54 electrons in a three-dimensional parabolic dot

N = 54 electrons have H = Σ½(pᵢ² + rᵢ²) + ΣV(rᵢⱼ) on ℝ³, in oscillator units, with V = 4/r for each of 1431 pair distances r. This is Hooke's atom with ω = 1/16 in atomic units. E is the ground-state energy.

Bounds are rounded outwards (lower ones down, upper ones up), and the constants in the Onsager bound in the safe direction. Gaps come from the printed numbers.

Filling shells gives 2 × 1.5 + 6 × 2.5 + 12 × 3.5 + 20 × 4.5 + 14 × 5.5 = 227 for V = 0, of which 225.5 is internal. Keeping fractions x of the internal kinetic energy and y of the trap leaves 225.5√(xy).

Tangent: convexity in r² gives 1/r ≥ 3/(2 × 6.1) − r²/(2 × 6.1³). Over 1431 pairs that uses 54 × 4/6.1³ = 0.951622 of the trap, so E ≥ 1.5 + 225.5√0.048378 + 8586/6.1, at least 1458.63.

Pairs: give them 0.7 of the kinetic energy and 0.98 of the trap, as 1.4p²/54 + 0.98r²/108 + 4/r each. Its levels are certified to be at least 1.0199 if even and 1.0214 if odd, and the Young diagram [2²⁷] allows the most even pairs, (1431 − 675)/2 = 378. So E ≥ 1.5 + 225.5√(0.3 × 0.02) + 378 × 1.0199 + 1053 × 1.0214 ≥ 1480.02. Giving them everything, as Hall and Post do, yields 1480.78, which is better.

Onsager: centre a countercharge 54 on the centre of mass, ρ = 0, filling a ball of radius 6.1. Its potential is at least 81(1 − ρ²/111.63)/6.1, and its self-energy is 1749.6/6.1. Spreading each electron in a ball of radius 6.1/∛54 costs at most 0.9∛54/6.1. As field energy is positive, ΣV + 0.9516216 × ½Σρᵢ² ≥ 4 × (430.22950 − 30.11418) up to rounding, so E ≥ 1.5 + 225.5√0.0483784 + 1600.46128, at least 1651.56.

From above, average the C(30, 14) determinants of least quanta at internal frequency Ω. By relative quanta q, with 1/r in units of √(Ω/2π):
q | pairs | ⟨1/r⟩ | product
0 | 285171/3712 | 2 | 153.648
1 | 180603/464 | 4/3 | 518.974
2 | 140235/928 | 7/6 | 176.301
3 | 24195/58 | 1 | 417.155
4 | 200865/1856 | 11/12 | 99.206
5 | 97251/464 | 5/6 | 174.661
6 | 33747/928 | 25/32 | 28.410
7 | 9261/232 | 35/48 | 29.107
8 | 9555/3712 | 133/192 | 1.783
The sum is 1599.245, so the energy is 1.5 + 112.75(Ω + 1/Ω) + 2552.026√Ω, and Ω = 0.19 gives E ≤ 1728.75.

Relative to the shift 1728.75 − 227, the gaps are 18% for the tangent, 17% for pairs and 5.1% for Onsager, so 1651.56 ≤ E ≤ 1728.75.

For other N:
N | free | tangent point | tangent bound | radius | Onsager | Ω | upper
27 | 91.5 | 4.9 | 457.07 | 4.9 | 503.35 | 0.25 | 537.92
53 | 221.5 | 6.05 | 1413.54 | 6.05 | 1599.94 | 0.19 | 1675.45
55 | 232.5 | 6.15 | 1504.06 | 6.1 | 1703.81 | 0.19 | 1782.73
108 | 562 | 7.65 | 4638.21 | 7.6 | 5353.58 | 0.15 | 5524.89